H₄³⁺ as a kite: a lower bound from the local energy of a combination of Slater functions

An electron moves around these fixed nuclei, with positions (x, y, z) in bohr:
  1: charge 1 at (4.2, 0, 0)
  2: charge 1 at (−3, 0, 0)
  3: charge 1 at (−0.6, 2.4, 0)
  4: charge 1 at (−0.6, −2.4, 0)
E is the ground-state energy. In atomic units, without the constant repulsion between the nuclei, H = −∇²/2 + V, where V is the sum over the nuclei of −(charge)/(distance from the nucleus). Write Δ for ∇².
A variational calculation with many Gaussians gives E ≈ −1.3173 (computed). The task is to prove a lower bound without a basis set.

Terms that are alike share a coefficient, and are written as sums:
  Σ is over all the nuclei
  Σ_B is over nucleus 2
  Σ_C is over nuclei 3 and 4
  Σ_K is over the pairs (2, 3) and (2, 4), 3.4 apart
  Σ_L is over the pair (3, 4), 4.8 apart
  Σ_M is over the pairs (1, 3) and (1, 4), 5.4 apart
  Σ_N is over the pair (1, 2), 7.2 apart
  Σ_T is over the triple (2, 3, 4)
Inside a sum, a, b and d are the electron's distances from the first, second and third nucleus. So |∇a| = 1 and Δa = 2/a, and c = ∇a·∇b is the cosine of the angle between the directions to the two nuclei. Also r² = x² + y² + z².

For a positive function P, which may have cusps but no kink across a surface, the local energy of φ = P is
  W = Hφ/φ = V − ΔP/(2P).
For any state ψ, integration by parts gives ⟨ψ|H − W|ψ⟩ = ∫|∇ψ − ψ∇φ/φ|²/2 ≥ 0, so E ≥ inf W (Barta's inequality). If P is a linear combination of fixed functions, W ≥ a given bound is one linear constraint on the coefficients for each point, so the best bound comes from linear programs, and needs no integrals. Only a few constraints are active. Adding a multiple of f to P changes W at the rate ((V − W)f − Δf/2)/P. The sum of these rates, weighted by the active constraints' Lagrange multipliers, is the rate at which the best bound starts to change, so it gives the coefficient's sign. The exception is an f that outgrows P far away, as a negative coefficient would then make P negative. Limits are for ε → 0⁺. Where W diverges, the constraint is that its leading coefficient is not negative, and the rates are those of that coefficient. The rates use the printed coefficients. Multipliers and optimized values are only computed. The multipliers add up to 1, apart from those where W diverges, and negligible ones are left out. “Proved” means that P > 0 and W ≥ the bound were verified for all configurations by interval arithmetic on boxes, with 1/r as a coordinate far away, and with each pole bounded through its coefficient. Proved bounds are rounded down, and the gaps and their percentages come from the bounds and E as printed.

Far away, W tends to −k²/2 if P falls off as exp(−kr), so the bound can only approach E if k ≤ √(−2E) ≈ 1.62. Start with equal orbitals on all the nuclei, P = Σ(exp(−1.4a)). At a nucleus, W has a pole with coefficient 1.4/P minus the charge. For one nucleus of each kind:
  nucleus 1: P ≈ 1.001, coefficient 0.399
  nucleus 2: P ≈ 1.017, coefficient 0.377
  nucleus 3: P ≈ 1.010, coefficient 0.386
No pole is negative, and E ≥ −1.87 is proved, which leaves a gap of 0.55 to the computed E. W is lowest at (−0.8, 0, 0), 2.2 from nucleus 2, which is constraint (1).

Each new term comes from a scan of simple ones, with exponents and constants sized from the variational calculation. Every candidate in turn is added, with all the coefficients roughly optimized, and is set aside if that fails or makes them very large. One of the rest is picked by how close its bound comes to the computed E, with a penalty for a long formula. The other candidates shown are sampled afterwards, favouring those that gain, but leaving out any that beat it or nearly tie. Pairs of the candidates shown are tried too, though some may be skipped. A pair is kept only if it looks clearly better than those tried that include the term picked and have no tiny coefficient. The search also tries dropping a term that it added earlier. These tries are reported only when they are adopted.

Round 1. About 130 candidates are tried for a term βf, including these:
  f = Σ_C(a² exp(−2a)), Δf = Σ_C((6 − 12a + 4a²) exp(−2a)).
  f = Σ_N(exp(−1.12a − 0.28b)), Δf = Σ_N((−2.24/a − 0.56/b + 0.0784(17 + 8c)) exp(−1.12a − 0.28b)).
  f = Σ_T((a + b + d) exp(−0.47a − 0.47b − 0.47d)).
  f = Σ_N(exp(−1.4a)/(2 + b)), Δf = Σ_N((−2.8/(a(2 + b)) + 1.96/(2 + b) − 2/(b(2 + b)²) + 2.8c/(2 + b)² + 2/(2 + b)³) exp(−1.4a)).
With all the coefficients optimized again:
  f | rate at (1) | best β | bound
  Σ_C(a² exp(−2a)) | 0.29 | 1.0 | −1.77
  Σ_N(exp(−1.12a − 0.28b)) | 0.0065 | 200 | −1.76
  Σ_T((a + b + d) exp(−0.47a − 0.47b − 0.47d)) | 1.7 | 1.6 | −1.50
  Σ_N(exp(−1.4a)/(2 + b)) | 0.00012 | 300 | −1.85
Keep Σ_T((a + b + d) exp(−0.47a − 0.47b − 0.47d)), so that P = Σ(exp(−1.4a)) + β Σ_T((a + b + d) exp(−0.47a − 0.47b − 0.47d)).
With β = 1.5, E ≥ −1.505 is proved, which leaves a gap of 0.19.
At the optimum, the active constraints are:
  (1) (2.25, 0, 0), 2.0 from nucleus 1: multiplier 0.88
  (2) (−2.5, 0, 0), 0.50 from nucleus 2: multiplier 0.12

Round 2. About 130 candidates are tried for a term γf, including these:
  f = Σ_M(a exp(−1.4b)), Δf = Σ_M((2/a − 2.8a/b + 1.96a − 2.8c) exp(−1.4b)). It outgrows P far away, so γ ≥ 0.
  f = Σ_N(exp(−a − b)), Δf = Σ_N((−2/a − 2/b + 2 + 2c) exp(−a − b)).
  f = x exp(−1.4√(5 + r²))/(5 + r²), Δf = (−7x/((5 + r²)√(5 + r²)) − 10x/(5 + r²)² + 1.96r²x/(5 + r²)² + 7r²x/((5 + r²)²√(5 + r²)) + 8r²x/(5 + r²)³) exp(−1.4√(5 + r²)).
  f = Σ_M((b² − a²) exp(−2b)), Δf = Σ_M((4a²/b − 12b − 4a² + 8ac + 4b²) exp(−2b)).
With all the coefficients optimized again:
  f | rates at (1), (2) | weighted sum | best γ | bound
  Σ_M(a exp(−1.4b)) | −0.19, −0.33 | −0.21 | no gain (meaning under about 1% of what is left to gain)
  Σ_N(exp(−a − b)) | 0.0058, 0.00065 | 0.0052 | 61 | −1.436
  x exp(−1.4√(5 + r²))/(5 + r²) | 0.013, 0.0024 | 0.012 | 7.7 | −1.464
  Σ_M((b² − a²) exp(−2b)) | 0.081, 0.41 | 0.12 | no gain
Keep Σ_N(exp(−a − b)), so that P = Σ(exp(−1.4a)) + β Σ_T((a + b + d) exp(−0.47a − 0.47b − 0.47d)) + γ Σ_N(exp(−a − b)).
With γ = 60 and β = 1.3, E ≥ −1.438 is proved, which leaves a gap of 0.12.
At the optimum, the active constraints are:
  (1) (−1.2, 1.7, 0), 0.92 from nucleus 3: multiplier 0.67
  (2) (−2.47, 0.46, 0), 0.70 from nucleus 2: multiplier 0.33

Round 3. So far k = 1.4. Try other values in P = Σ(exp(−ka)) + β Σ_T((a + b + d) exp(−ka/3 − kb/3 − kd/3)) + γ Σ_N(exp(−a − b)), with k/3 rounded up to two digits, optimizing the coefficients for each:
  k = 1.1: −1.511
  k = 1.2: −1.476
  k = 1.4: −1.436
  k = 1.5: −1.497
  k = 1.6: −1.596
So k stays at 1.4.

Round 4. About 120 candidates are tried for a term δf, including these:
  f = Σ_M(exp(−1.4a)/(2 + b)), Δf = Σ_M((−2.8/(a(2 + b)) + 1.96/(2 + b) − 2/(b(2 + b)²) + 2.8c/(2 + b)² + 2/(2 + b)³) exp(−1.4a)).
  f = Σ_K(ab exp(−a − b)), Δf = Σ_K((2a/b + 2b/a − 4a − 4b + 2c + 2ab − 2ac − 2bc + 2abc) exp(−a − b)).
  f = Σ_K(ab exp(−2a − 2b)), Δf = Σ_K((2a/b + 2b/a − 8a − 8b + 2c + 8ab − 4ac − 4bc + 8abc) exp(−2a − 2b)).
  f = Σ_K(exp(−0.7a − 1.4b)), Δf = Σ_K((−1.4/a − 2.8/b + 2.45 + 1.96c) exp(−0.7a − 1.4b)).
  f = Σ_L((a − b) exp(−1.4a) + (b − a) exp(−1.4b)), Δf = Σ_L((2/a − 2/b − 5.6 + 2.8b/a + 1.96a − 1.96b + 2.8c) exp(−1.4a) + (−2/a + 2/b − 5.6 + 2.8a/b − 1.96a + 1.96b + 2.8c) exp(−1.4b)).
With all the coefficients optimized again:
  f | rates at (1), (2) | weighted sum | best δ | bound
  Σ_M(exp(−1.4a)/(2 + b)) | −0.00035, −0.000073 | −0.00026 | no gain
  Σ_K(ab exp(−a − b)) | −0.00039, −0.072 | −0.024 | −0.51 | −1.429
  Σ_K(ab exp(−2a − 2b)) | 0.0066, 0.0029 | 0.0054 | 5.5 | −1.426
  Σ_K(exp(−0.7a − 1.4b)) | 0.085, 0.0034 | 0.058 | 0.21 | −1.428
  Σ_L((a − b) exp(−1.4a) + (b − a) exp(−1.4b)) | 0.57, 0.081 | 0.41 | 0.072 | −1.420
Keep Σ_L((a − b) exp(−1.4a) + (b − a) exp(−1.4b)), so that P = Σ(exp(−1.4a)) + β Σ_T((a + b + d) exp(−0.47a − 0.47b − 0.47d)) + γ Σ_N(exp(−a − b)) + δ Σ_L((a − b) exp(−1.4a) + (b − a) exp(−1.4b)).
With δ = 0.07, γ = 90 and β = 1.2, E ≥ −1.421 is proved, which leaves a gap of 0.10.
At the optimum, the active constraints are:
  (1) (2.9, 2.73, 0), 3.0 from nucleus 1: multiplier 0.73
  (2) (−2.6, 0.65, 0), 0.76 from nucleus 2: multiplier 0.23
  (3) (−1.1, 2.6, 0), 0.54 from nucleus 3: multiplier 0.04

Round 5. About 120 candidates are tried for a term ηf, including these:
  f = Σ_K((a − b)² exp(−0.7a − 0.7b)), Δf = Σ_K((4(a − b)/a − 1.4(a − b)²/a − 4(a − b)/b − 1.4(a − b)²/b + 4(1 − c) + 0.98(1 + c)(a − b)²) exp(−0.7a − 0.7b)).
  f = Σ_L((a + b)² exp(−0.7a − 0.7b)), Δf = Σ_L((4(a + b)/a − 1.4(a + b)²/a + 4(a + b)/b − 1.4(a + b)²/b + 4(1 + c) − 5.6(1 + c)(a + b) + 0.98(1 + c)(a + b)²) exp(−0.7a − 0.7b)). It outgrows P far away, so η ≥ 0.
  f = Σ_L(ab exp(−a − b)), Δf = Σ_L((2a/b + 2b/a − 4a − 4b + 2c + 2ab − 2ac − 2bc + 2abc) exp(−a − b)).
  f = Σ_M(exp(−a − b)), Δf = Σ_M((−2/a − 2/b + 2 + 2c) exp(−a − b)).
  f = exp(−1.4√(2 + r²)), Δf = (1.96r²/(2 + r²) + 1.4r²/((2 + r²)√(2 + r²)) − 4.2/√(2 + r²)) exp(−1.4√(2 + r²)).
  f = Σ_C(exp(−4a)), Δf = Σ_C((16 − 8/a) exp(−4a)).
  f = Σ_L(b² exp(−1.4a) + a² exp(−1.4b)), Δf = Σ_L((6 − 2.8b²/a + 1.96b² − 5.6bc) exp(−1.4a) + (6 − 2.8a²/b + 1.96a² − 5.6ac) exp(−1.4b)). It outgrows P far away, so η ≥ 0.
With all the coefficients optimized again:
  f | rates at (1), (2), (3) | weighted sum | best η | bound
  Σ_K((a − b)² exp(−0.7a − 0.7b)) | −0.019, 0.32, 0.80 | 0.092 | 0.13 | −1.413
  Σ_L((a + b)² exp(−0.7a − 0.7b)) | 0.98, −0.35, −0.61 | 0.61 | 0.0061 | −1.417
  Σ_L(ab exp(−a − b)) | −0.0038, −0.013, −0.024 | −0.0067 | −1.9 | −1.409
  Σ_M(exp(−a − b)) | 0.016, −0.00027, −0.0035 | 0.011 | 0.72 | −1.416
  exp(−1.4√(2 + r²)) | −0.0022, −0.019, −0.033 | −0.0073 | −0.45 | −1.417
  Σ_C(exp(−4a)) | −0.00014, −0.00024, −0.38 | −0.015 | no gain
  Σ_L(b² exp(−1.4a) + a² exp(−1.4b)) | 0.91, −0.76, 15 | 1.1 | 0.0037 | −1.418
Keep Σ_L(ab exp(−a − b)), so that P = Σ(exp(−1.4a)) + β Σ_T((a + b + d) exp(−0.47a − 0.47b − 0.47d)) + γ Σ_N(exp(−a − b)) + δ Σ_L((a − b) exp(−1.4a) + (b − a) exp(−1.4b)) + η Σ_L(ab exp(−a − b)).
With η = −2, δ = 0.07, γ = 80 and β = 1.3, E ≥ −1.411 is proved, which leaves a gap of 0.094.

Round 6. About 120 candidates are tried for a term ζf, including these:
  f = Σ_B(a³ exp(−1.4a)), Δf = Σ_B((12a − 11.2a² + 1.96a³) exp(−1.4a)). It outgrows P far away, so ζ ≥ 0.
  f = Σ_M(exp(−a − b)).
  f = r² exp(−1.4√(5 + r²)), Δf = (6 + 1.96r⁴/(5 + r²) + 1.4r⁴/((5 + r²)√(5 + r²)) − 9.8r²/√(5 + r²)) exp(−1.4√(5 + r²)). It outgrows P far away, so ζ ≥ 0.
  f = y² exp(−2√(5 + r²)), Δf = (2 + 4r²y²/(5 + r²) + 2r²y²/((5 + r²)√(5 + r²)) − 14y²/√(5 + r²)) exp(−2√(5 + r²)).
  f = Σ_N((b − a) exp(−1.4b)), Δf = Σ_N((−2/a + 2/b − 5.6 + 2.8a/b − 1.96a + 1.96b + 2.8c) exp(−1.4b)).
  f = Σ_K((a − b) exp(−1.4a)), Δf = Σ_K((2/a − 2/b − 5.6 + 2.8b/a + 1.96a − 1.96b + 2.8c) exp(−1.4a)).
  f = Σ_C(a exp(−1.4a)), Δf = Σ_C((2/a − 5.6 + 1.96a) exp(−1.4a)). It outgrows P far away, so ζ ≥ 0.
With all the coefficients optimized again:
  f | best ζ | bound
  Σ_B(a³ exp(−1.4a)) | no gain
  Σ_M(exp(−a − b)) | 1.5 | −1.399
  r² exp(−1.4√(5 + r²)) | 0.14 | −1.401
  y² exp(−2√(5 + r²)) | 1.2 | −1.400
  Σ_N((b − a) exp(−1.4b)) | no gain
  Σ_K((a − b) exp(−1.4a)) | no gain
  Σ_C(a exp(−1.4a)) | 0.12 | −1.394
Keep Σ_C(a exp(−1.4a)), so that P = Σ(exp(−1.4a)) + β Σ_T((a + b + d) exp(−0.47a − 0.47b − 0.47d)) + γ Σ_N(exp(−a − b)) + δ Σ_L((a − b) exp(−1.4a) + (b − a) exp(−1.4b)) + η Σ_L(ab exp(−a − b)) + ζ Σ_C(a exp(−1.4a)).
With ζ = 0.1, η = −3.3, δ = 0.06, γ = 120 and β = 1.44, E ≥ −1.397 is proved, which leaves a gap of 0.080.

Round 7. About 120 candidates are tried for a term κf, including these:
  f = Σ_K(exp(−1.4a)/(2 + b)), Δf = Σ_K((−2.8/(a(2 + b)) + 1.96/(2 + b) − 2/(b(2 + b)²) + 2.8c/(2 + b)² + 2/(2 + b)³) exp(−1.4a)).
  f = Σ_M((a² − b²) exp(−2a)), Δf = Σ_M((−12a + 4b²/a + 4a² − 4b² + 8bc) exp(−2a)).
  f = Σ_M((a − b) exp(−1.4a)), Δf = Σ_M((2/a − 2/b − 5.6 + 2.8b/a + 1.96a − 1.96b + 2.8c) exp(−1.4a)).
  f = Σ_K(exp(−1.4a)/(5 + b)), Δf = Σ_K((−2.8/(a(5 + b)) + 1.96/(5 + b) − 2/(b(5 + b)²) + 2.8c/(5 + b)² + 2/(5 + b)³) exp(−1.4a)).
  f = Σ_K(exp(−0.7a − 0.7b)), Δf = Σ_K((−1.4/a − 1.4/b + 0.98(1 + c)) exp(−0.7a − 0.7b)).
  f = Σ_L((a + b) exp(−0.7a − 0.7b)), Δf = Σ_L((2/a − 1.4(a + b)/a + 2/b − 1.4(a + b)/b − 2.8(1 + c) + 0.98(1 + c)(a + b)) exp(−0.7a − 0.7b)).
  f = Σ_K(exp(−a − b)), Δf = Σ_K((−2/a − 2/b + 2 + 2c) exp(−a − b)).
With all the coefficients optimized again:
  f | best κ | bound
  Σ_K(exp(−1.4a)/(2 + b)) | 0.90 | −1.387
  Σ_M((a² − b²) exp(−2a)) | no gain
  Σ_M((a − b) exp(−1.4a)) | no gain
  Σ_K(exp(−1.4a)/(5 + b)) | 1.2 | −1.390
  Σ_K(exp(−0.7a − 0.7b)) | 0.27 | −1.391
  Σ_L((a + b) exp(−0.7a − 0.7b)) | no gain
  Σ_K(exp(−a − b)) | 0.68 | −1.390
Some of their pairs, including the one that looked best, as κf + νg:
  f | g | best κ, ν | bound
  Σ_K(exp(−0.7a − 0.7b)) | Σ_K(exp(−a − b)) | −1.1, 2.4 | −1.387
  Σ_M((a² − b²) exp(−2a)) | Σ_M((a − b) exp(−1.4a)) | −0.0022, 0.066 | −1.393
  Σ_K(exp(−1.4a)/(2 + b)) | Σ_L((a + b) exp(−0.7a − 0.7b)) | 1.7, 0.60 | −1.384
  Σ_M((a − b) exp(−1.4a)) | Σ_K(exp(−0.7a − 0.7b)) | 0.060, 0.75 | −1.374
Keep Σ_M((a − b) exp(−1.4a)) and Σ_K(exp(−0.7a − 0.7b)), so that P = Σ(exp(−1.4a)) + β Σ_T((a + b + d) exp(−0.47a − 0.47b − 0.47d)) + γ Σ_N(exp(−a − b)) + δ Σ_L((a − b) exp(−1.4a) + (b − a) exp(−1.4b)) + η Σ_L(ab exp(−a − b)) + ζ Σ_C(a exp(−1.4a)) + κ Σ_M((a − b) exp(−1.4a)) + ν Σ_K(exp(−0.7a − 0.7b)).
With ν = 0.8, κ = 0.06, ζ = 0.1, η = −1.2, δ = 0.07, γ = 80 and β = 0.7, E ≥ −1.376 is proved, which leaves a gap of 0.059.

In all, P = Σ(exp(−1.4a)) + 0.7 Σ_T((a + b + d) exp(−0.47a − 0.47b − 0.47d)) + 80 Σ_N(exp(−a − b)) + 0.07 Σ_L((a − b) exp(−1.4a) + (b − a) exp(−1.4b)) − 1.2 Σ_L(ab exp(−a − b)) + 0.1 Σ_C(a exp(−1.4a)) + 0.06 Σ_M((a − b) exp(−1.4a)) + 0.8 Σ_K(exp(−0.7a − 0.7b))
gives E ≥ −1.376. The gap is 4.5% of the binding energy, −E.